A rational local energy for a cosh-type well in two-dimensional hyperbolic space

(a) A particle in two-dimensional hyperbolic space of curvature −1 has H = −∇² + V with V = (1/2) cosh⁴r (ħ²/2m = 1), where r is the distance from a fixed point. E₀ is its lowest energy. Bound E₀ by Barta's inequality, with a polynomial factor in the positive function, and by a trial state.
(b) As in (a), with V = 4 cosh⁴r.

Bounds are rounded outwards (lower ones down, upper ones up). Gaps and percentages come from the rounded numbers as printed.

(a) The ground state has no node, so work among radial states. Here ∇²ψ = ψ″ + ψ′ coth r, with weight sinh r. Put y = sech²r ∈ (0, 1], so that y′ = −2y tanh r, tanh²r = 1 − y and V = 1/(2y²).

If ψ > 0 and U = Hψ/ψ, the energy of any gψ is ∫ψ²(g′² + Ug²) with the same weight, so E₀ ≥ inf U.

Take ψ = φ = sech²r. Then
  ψ′/φ = −2 tanh r
  ∇²ψ/φ = 2 − 6y
  U = 1/(2y²) − 2 + 6y
  y²(U − 23/8) = 1/2 − 39y²/8 + 6y³ = 6y(y − 1/2)² + (9/8)(y − 2/3)² ≥ 0
so E₀ ≥ 23/8 > 2.87.

Take ψ = (1 − y/3)φ with φ = (sech r)^(5/2). Then
  ψ′/φ = (3y/2 − 5/2) tanh r
  ∇²ψ/φ = 15/4 − 14y + 33y²/4
  U = (1/(2y²) − 1/(6y) − 15/4 + 14y − 33y²/4)/(1 − y/3)
  y²(3 − y)(U − 17/5) = 3/2 − y/2 − 429y²/20 + 227y³/5 − 99y⁴/4 = (y − 1/2)²[(1 − y)(41/10 + 99y/4) + 31/400] + (121/100)(y − 27/44)² ≥ 0
so E₀ ≥ 17/5 = 3.4.

Upper bound. The mean energy of any trial state is at least E₀. The state ψ = (sech r)^a has ⟨yⁿ⁺¹⟩/⟨yⁿ⟩ = (2a + 2n − 1)/(2a + 2n + 1), and kinetic energy 2a²/(2a + 1). So ⟨H⟩ = 2a²/(2a + 1) + (2a − 1)/(2(2a − 5)), which has a minimum near a = 3.51, and a = 4 gives E₀ ≤ 32/9 + 7/6 = 85/18 < 4.73.

A more flexible state does better. Take ψ = (1 − 2y/3)φ with φ = sech⁴r, so that ψ′/φ = (4y − 4) tanh r. Averaging over the normalized φ², ⟨yⁿ⁺¹⟩/⟨yⁿ⟩ = (2n + 7)/(2n + 9), so ⟨1/y²⟩ = 7/3, ⟨1/y⟩ = 7/5, ⟨y⟩ = 7/9, ⟨y²⟩ = 7/11 and ⟨y³⟩ = 7/13. Then
  norm = ⟨1 − 4y/3 + 4y²/9⟩ = 1 − 28/27 + 28/99 = 73/297
  kinetic = ⟨16 − 48y + 48y² − 16y³⟩ = 16 − 112/3 + 336/11 − 112/13 = 256/429
  potential = ⟨1/(2y²) − 2/(3y) + 2/9⟩ = 7/6 − 14/15 + 2/9 = 41/90
and E₀ ≤ (256/429 + 41/90)/(73/297) = 40629/9490 < 4.29.

So 3.40 ≤ E₀ ≤ 4.29, a gap of 25% of the zero-point energy (3.59). Numerically (uncertified) E₀ ≈ 4.093. On the same scale the lower bounds 2.87 and 3.40 miss it by 34% and 19%, and the upper bounds 4.73 and 4.29 by 18% and 5.5%.

(b) Put y = sech²r ∈ (0, 1], so that y′ = −2y tanh r, tanh²r = 1 − y and V = 4/y².

Take ψ = φ = sech⁴r. Then
  ψ′/φ = −4 tanh r
  ∇²ψ/φ = 12 − 20y
  U = 4/y² − 12 + 20y
  y²(U − 10) = 4 − 22y² + 20y³ = 20y(y − 3/4)² + 8(y − 45/64)² + 23/512 ≥ 0
so E₀ ≥ 10.

Take ψ = (1 − y/2)φ with φ = (sech r)^(27/5). Then
  ψ′/φ = (37y/10 − 27/5) tanh r
  ∇²ψ/φ = 594/25 − 1456y/25 + 777y²/25
  U = (4/y² − 2/y − 594/25 + 1456y/25 − 777y²/25)/(1 − y/2)
  y²(2 − y)(U − 54/5) = 8 − 4y − 1728y²/25 + 3182y³/25 − 1554y⁴/25 = (1 − y)[(y − 2/3)²(444/25 + 1554y/25) + 8/75 + 4y/75] ≥ 0
so E₀ ≥ 54/5 = 10.8.

Upper bound. The state ψ = (sech r)^a has ⟨yⁿ⁺¹⟩/⟨yⁿ⟩ = (2a + 2n − 1)/(2a + 2n + 1), and kinetic energy 2a²/(2a + 1). So ⟨H⟩ = 2a²/(2a + 1) + 4(2a − 1)/(2a − 5), which has a minimum near a = 5.34, and a = 5 gives E₀ ≤ 50/11 + 36/5 = 646/55 < 11.75.

A more flexible state does better. Take ψ = (1 − 2y/3)φ with φ = sech⁷r, so that ψ′/φ = (6y − 7) tanh r. Averaging over the normalized φ², ⟨yⁿ⁺¹⟩/⟨yⁿ⟩ = (2n + 13)/(2n + 15), so ⟨1/y²⟩ = 13/9, ⟨1/y⟩ = 13/11, ⟨y⟩ = 13/15, ⟨y²⟩ = 13/17 and ⟨y³⟩ = 13/19. Then
  norm = ⟨1 − 4y/3 + 4y²/9⟩ = 1 − 52/45 + 52/153 = 47/255
  kinetic = ⟨49 − 133y + 120y² − 36y³⟩ = 49 − 1729/15 + 1560/17 − 468/19 = 4198/4845
  potential = ⟨4/y² − 16/(3y) + 16/9⟩ = 52/9 − 208/33 + 16/9 = 124/99
and E₀ ≤ (4198/4845 + 124/99)/(47/255) < 11.50.

So 10.80 ≤ E₀ ≤ 11.50, a gap of 9.4% of the zero-point energy (7.44). Numerically (uncertified) E₀ ≈ 11.444. On the same scale the lower bounds 10.00 and 10.80 miss it by 19% and 8.7%, and the upper bounds 11.75 and 11.50 by 4.1% and 0.75%.